Bounds on the charge gap of an acyclic C₁₁H₁₃ non-Kekulé triradical in the Hubbard model

The molecule is C₁₁H₁₃, with the SMILES [CH2]C(=C)C=CC=C([CH2])C([CH2])=C. Its 11 carbons, numbered in that order, have one π orbital each, and the 10 bonds are 1–2–3, 4–5–6–7–8, 9–10, 2–4, 7–9 and 9–11. The Hamiltonian is H = −t Σ hᵢⱼ + U Σ nᵢ↑nᵢ↓, where hᵢⱼ = Σσ (c†ᵢσ cⱼσ + h.c.) hops along a bond. Here t = 1 and U = 8, so energies are in units of t.

E(N) is the lowest energy of this finite lattice model with N π electrons and any spin. We bound Δ = E(12) + E(10) − 2E(11), the model's ionization energy less its electron affinity.

Bounds are rounded outwards (lower ones down, upper ones up). Differences and percentages come from the printed numbers.

The Hückel levels are ±2.1010, ±1.8478, ±1.2593, ±0.7654 and 0 (three times), so 11 free electrons leave an open shell, with three in the three orbitals at 0. The graph is bipartite, so particle–hole symmetry gives E(12) = E(10) + 8.

energy | N = 10 | N = 11 | N = 12 | second difference
free electrons | −11.9470 | −11.9470 | −11.9470 | 0.0000
least interaction energy | 0 | 0 | 8 | 8
best determinant found (upper bounds) | −3.491 | −2.452 | 4.509 | 5.922
Lanczos vector (upper bounds) | −4.728 | −3.178 | 3.272 | 4.900

The Lanczos vectors have spins 1, 1/2 and 1. To prove Δ > 0, lower bounds on E(10) and E(12) must add up to more than 2×(−3.178) = −6.356. For each N we minimize ⟨H⟩ over moments for which ⟨A†B⟩ is a positive semidefinite matrix and ⟨A†(Σnᵢ − N)⟩ = 0, averaging over the four permutations of the atoms that preserve H, and verify the dual solution in interval arithmetic. For N = 11 every multiplet has a member with total Sᶻ = ½, so that is fixed too. Rung 0 draws A and B from 1, cᵢσ, nᵢ, nᵢ↑nᵢ↓, cᵢ↑cᵢ↓ and the spins Sᵢ, and each later rung adds a family, all together with adjoints, spin-rotated images and i ↔ j.

rung | added | most moments | seconds | E(10) ≥ | E(11) ≥ | E(12) ≥ | Δ ≥ | Δ ≤
0 | – | 320 | 0.7 | −11.947 | −11.947 | −3.947 | −9.538 | 22.438
1 | nᵢ↓cᵢ↑ on the 11 atoms | 432 | 0.9 | −6.469 | −4.189 | 1.531 | 1.418 | 6.922
2 | Sᶻᵢcⱼ↑ + S⁻ᵢcⱼ↓ on the 10 bonds | 792 | 3.0 | −5.582 | −3.579 | 2.418 | 3.192 | 5.702
3 | Sᶻᵢcₖ↑ + S⁻ᵢcₖ↓ on the 12 pairs i, k two bonds apart | 1461 | 11 | −5.315 | −3.312 | 2.685 | 3.726 | 5.168
4 | three-site density matrices, ρ ⪰ 0 on the 12 connected triples | 2081 | 26 | −4.992 | −3.302 | 3.008 | 4.372 | 5.148
5 | nᵢcⱼ↑ on the 10 bonds | 2681 | 55 | −4.960 | −3.281 | 3.040 | 4.436 | 5.106
6 | Sᶻᵢ(nⱼ↓ − ½)cⱼ↑ + S⁻ᵢ(nⱼ↑ − ½)cⱼ↓ on the 10 bonds | 3441 | 99 | −4.859 | −3.233 | 3.141 | 4.638 | 5.010

Rung 1 is the first to prove Δ > 0. By the last, 11 electrons are favoured over both 10 and 12 for every chemical potential between −3.178 + 4.859 = 1.681 and 3.141 + 3.178 = 6.319. Rung 2 shows that the determinants' 5.922 is too high. The last brackets on the three energies are 0.131, 0.055 and 0.131 wide, which makes that on Δ 0.372 wide, or 7.6% of the trial states' |Δ|.

Rung 5 gives these bounds when it is told less about the sector.

rung 5 with | E(10) ≥ | E(11) ≥ | E(12) ≥ | Δ ≥ | Δ ≤
no condition on Sᶻ | −4.960 | −3.284 | 3.040 | 4.436 | 5.112
only ⟨Σnᵢ⟩ = N | −4.960 | −3.284 | 3.040 | 4.436 | 5.112

These are some of the last rung's uncertified moments, with the symmetry-averaged trial states' in brackets.

moment | N = 10 | N = 11 | N = 12
⟨n₁⟩ | 0.960 (0.966) | 1.000 (1.000) | 1.040 (1.034)
⟨n₂⟩ | 0.902 (0.907) | 1.000 (1.000) | 1.098 (1.093)
⟨n₄⟩ | 0.860 (0.840) | 1.000 (1.000) | 1.140 (1.160)
⟨n₅⟩ | 0.863 (0.843) | 1.000 (1.000) | 1.137 (1.157)
⟨n₆⟩ | 0.835 (0.806) | 1.000 (1.000) | 1.165 (1.194)
⟨n₇⟩ | 0.843 (0.838) | 1.000 (1.000) | 1.157 (1.162)
⟨n₈⟩ | 0.933 (0.927) | 1.000 (1.000) | 1.067 (1.073)
Σ⟨nᵢ↑nᵢ↓⟩ | 0.301 (0.292) | 0.360 (0.354) | 1.301 (1.292)

For other values of U rung 4 gives:

U | E(10) | E(11) | E(12) | Δ ≥ | trial Δ | Δ ≤
1 | [−10.140, −10.094] | [−9.814, −9.758] | [−9.140, −9.094] | 0.236 | 0.328 | 0.440
2 | [−8.744, −8.634] | [−8.091, −7.984] | [−6.744, −6.634] | 0.480 | 0.700 | 0.914
4 | [−6.866, −6.641] | [−5.676, −5.519] | [−2.866, −2.641] | 1.306 | 1.756 | 2.070
16 | [−3.628, −3.466] | [−1.717, −1.659] | [12.372, 12.534] | 12.062 | 12.386 | 12.502